Bounds on ground-state correlations in the Hubbard model with correlated hopping on the frustrated diamond chain at n = 5/3

Spin-½ electrons move on an infinite one-dimensional lattice with sites A, B and C in each cell. Each cell's bonds, with the far end's cell offset in brackets, are of two types:
  α (sides): A–B, A–C, B–A(1), C–A(1), with t = 1, κ = 0.6
  β (short diagonals): B–C, with t = −1, κ = −0.6
Coordination numbers are 4 for A, and 3 for B and C.

  H = Σ_bonds [−t T_ij + κ(X_ij + X_ji)] + Σ_sites U d_i,

with T_ij = Σ_σ (c†_iσ c_jσ + h.c.), n_i = n_i↑ + n_i↓, d_i = n_i↑ n_i↓ and X_ij = Σ_σ (c†_iσ c_jσ + h.c.) n_i,−σ. Here U = 3. There are n = 5/3 electrons per site, or 5 per cell, and e is the ground-state energy per site. What can be proved about ⟨d(A0)⟩ and ⟨n(A0)⟩ and about other local means, in any ground state averaged over the translations and point symmetries of H? Sites are named by position, so B1 is site B of cell 1.

Bounds and proved ranges are rounded outwards (lower ends down, upper ends up), and a tiny safety margin can shift even round values. Percentages and ratios come from the printed numbers.

Averaging also over spin rotations changes none of the means bounded here. The state's expectation values (moments) have the given density, and obey four more kinds of constraint. Minimizing and maximizing a mean over all symmetric moments that do so is a semidefinite program, whose dual certifies the range.

Positivity: ⟨O†O⟩ ≥ 0 for every O on one bond, and for all linear combinations of the following. Operators are taken from windows: those of radius 0 to 2, counted in bonds, around the site B0 hold 1, 4 and 8 sites. The largest supplies c_i; b_i. That of radius 1 supplies S_i; {n_i, n_i²}; c_i c_i; c†_i c_j; c_i c_j; ñ_i c_j; S_i c_j; c†_i c_j c_j; S_i S_j; c†_i c_j c_k; S_i c_l; ñ_i c_l; ñ_i ñ_j c_k. Here a pair i, j is a bond; a triple i, j, k is any three connected sites; l is two bonds from i; ñ_i = n_i − 1; b_iσ = (2n_i,−σ − 1)c_iσ; S is the spin. Adjoints and all spin components are included. Positivity is also imposed for all O on the sites A0 B0 C0 A1. These involve 464 moments and give e ≥ 1.8506.

Energy: a ground state lies below every trial state. Uncorrelated sites, filled at random so as to minimize just the on-site terms, have energy 2. A Hartree–Fock state (local spins up to 0.20, a net spin of 0.17 per site) gives e ≤ 1.8937. Matrix-product states of bond dimension 16, 40 and 100 give e ≤ 1.8666, 1.8658 and 1.8656. So the moments' energy is held below 1.8656.

Stationarity: ⟨[H, O]⟩ = 0 for every number-conserving O. A search among O of low degree gave four independent equations with no new moments. An example follows. We write S_ij = ½ c†_i σ c_j + h.c. (σ being the Pauli matrices) and R_kij = c†_k↑ c†_k↓ (c_i↓ c_j↑ + c_j↓ c_i↑) + h.c.
O = Σ_σ c†_iσ c_jσ − h.c., with i = B1, j = A1, gives after merging equivalent terms
  −2⟨n(A1)⟩ + 2.4⟨d(A1)⟩ + 2⟨n(B1)⟩ − 2.4⟨d(B1)⟩ + ⟨T(A1,B1)⟩ − 3⟨X(A1,B1)⟩ + 2.4⟨X(B1,A1)⟩ + ⟨T(B1,C1)⟩ − 0.6⟨X(B1,C1)⟩ − ⟨T(A1,A2)⟩ + 0.6⟨X(A1,A2)⟩ + ⟨T(B0,B1)⟩ − 0.6⟨X(B0,B1)⟩ + ⟨T(C0,B1)⟩ − 0.6⟨X(C0,B1)⟩ − 0.3⟨n(A1) T(B1,C1)⟩ − 0.3⟨n(B1) T(A1,C1)⟩ + 1.2⟨S(A1)·S(B1,C1)⟩ + 1.2⟨S(B1)·S(A1,C1)⟩ − 0.6⟨R(A1,B1,C1)⟩ − 0.6⟨R(B1,A1,C1)⟩ + 0.3⟨n(B1) T(A1,A2)⟩ − 1.2⟨S(B1)·S(A1,A2)⟩ + 0.6⟨R(B1,A1,A2)⟩ − 0.3⟨n(A1) T(B0,B1)⟩ + 1.2⟨S(A1)·S(B0,B1)⟩ − 0.6⟨R(A1,B0,B1)⟩ − 0.3⟨n(A1) T(C0,B1)⟩ + 1.2⟨S(A1)·S(C0,B1)⟩ − 0.6⟨R(A1,C0,B1)⟩ = 0.
Without stationarity, the moments found at the lowest and highest ⟨d(A0)⟩ make it −0.19 and 0.18.

Stability: the state is a ground state of H − μN for some chemical potential μ, so ⟨O†[H − μN, O]⟩ ≥ 0. This is imposed for linear combinations of one-site operators from the window of radius 1. Since μ is unknown, they have to conserve N. For Hermitian O it is the sum rule ⟨[O, [H, O]]⟩ ≥ 0, and with Y_ij = Σ_σ (c†_iσ c_jσ + h.c.)(n_i,−σ − n_j,−σ)²:
  O = d(A0) gives 0.4⟨X(A0,B0)⟩ − 1.2⟨X(B0,A0)⟩ + 1.2⟨Y(A0,B0)⟩ ≥ 0;
  O = n(A0) gives 4⟨T(A0,B0)⟩ − 2.4⟨X(A0,B0)⟩ − 2.4⟨X(B0,A0)⟩ ≥ 0.

The table has the proved ranges as constraints are added, and then as some are weakened again.
constraints | ⟨d(A0)⟩ | ⟨n(A0)⟩ | seconds
single bonds and energy | 0.127 to 0.965 | 1.127 to 1.965 | 0.1
positivity and energy | 0.295 to 0.671 | 1.277 to 1.652 | 6
+ stationarity | 0.374 to 0.635 | 1.356 to 1.617 | 6
+ stability | 0.374 to 0.635 | 1.356 to 1.617 | 6
all four, with the mean-field ceiling 1.8937 | 0.281 to 0.794 | 1.273 to 1.782 | 5
no energy ceiling | 0.078 to 1.000 | 0.999 to 2.000 | 5
no energy ceiling and no stability | 0.077 to 1.000 | 0.999 to 2.000 | 5
For ⟨d(A0)⟩, stationarity narrows the range by 31%. With no ceiling it is 3.5 times as wide. For ⟨n(A0)⟩, stationarity narrows the range by 30%. With no ceiling it is 3.8 times as wide.

With all constraints, and P_ij = c†_i↑ c†_i↓ c_j↓ c_j↑ + h.c., the proved ranges are these, beside uncertified values.
mean | bonds apart | proved range | best trial state | mean field
⟨n(A0)⟩ | 0 | 1.356 to 1.617 | 1.463 | 1.595
⟨n(B0)⟩ | 0 | 1.691 to 1.822 | 1.768 | 1.703
⟨d(A0)⟩ | 0 | 0.374 to 0.635 | 0.484 | 0.595
⟨d(B0)⟩ | 0 | 0.697 to 0.827 | 0.770 | 0.703
⟨T(B0,C0)⟩ | 1 | −0.526 to −0.002 | −0.341 | 0.073
⟨T(A0,B0)⟩ | 1 | −0.491 to −0.052 | −0.336 | −0.381
⟨T(A0,A1)⟩ | 2 | −0.618 to 0.248 | −0.187 | −0.322
⟨S(A0)·S(B0)⟩ | 1 | −0.088 to −0.006 | −0.044 | 0.021
⟨S(B0)·S(C0)⟩ | 1 | −0.118 to 0.030 | −0.030 | 0.022
⟨S(A0)·S(A1)⟩ | 2 | −0.302 to 0.007 | −0.072 | 0.035
⟨n(B0) n(C0)⟩ | 1 | 2.824 to 3.309 | 3.115 | 2.897
⟨n(A0) n(B0)⟩ | 1 | 2.419 to 2.743 | 2.546 | 2.679
⟨n(A0) n(A1)⟩ | 2 | 1.763 to 2.602 | 2.108 | 2.518
⟨P(B0,C0)⟩ | 1 | −0.018 to 0.027 | 0.004 | 0.000
⟨P(A0,B0)⟩ | 1 | −0.002 to 0.034 | 0.009 | 0.000

The sign of the spin correlation is antiferromagnetic for ⟨S(A0)·S(B0)⟩, and left open for ⟨S(B0)·S(C0)⟩ and ⟨S(A0)·S(A1)⟩. The ranges prove, for instance, ⟨n(B0)⟩ > ⟨n(A0)⟩, ⟨d(B0)⟩ > ⟨d(A0)⟩ and ⟨n(B0) n(C0)⟩ > ⟨n(A0) n(B0)⟩. They exclude the mean-field value of ⟨T(B0,C0)⟩, ⟨S(A0)·S(B0)⟩ and ⟨S(A0)·S(A1)⟩. The energy itself is known to 11% of the 0.1344 gained over the uncorrelated sites: 1.8506 ≤ e ≤ 1.8656.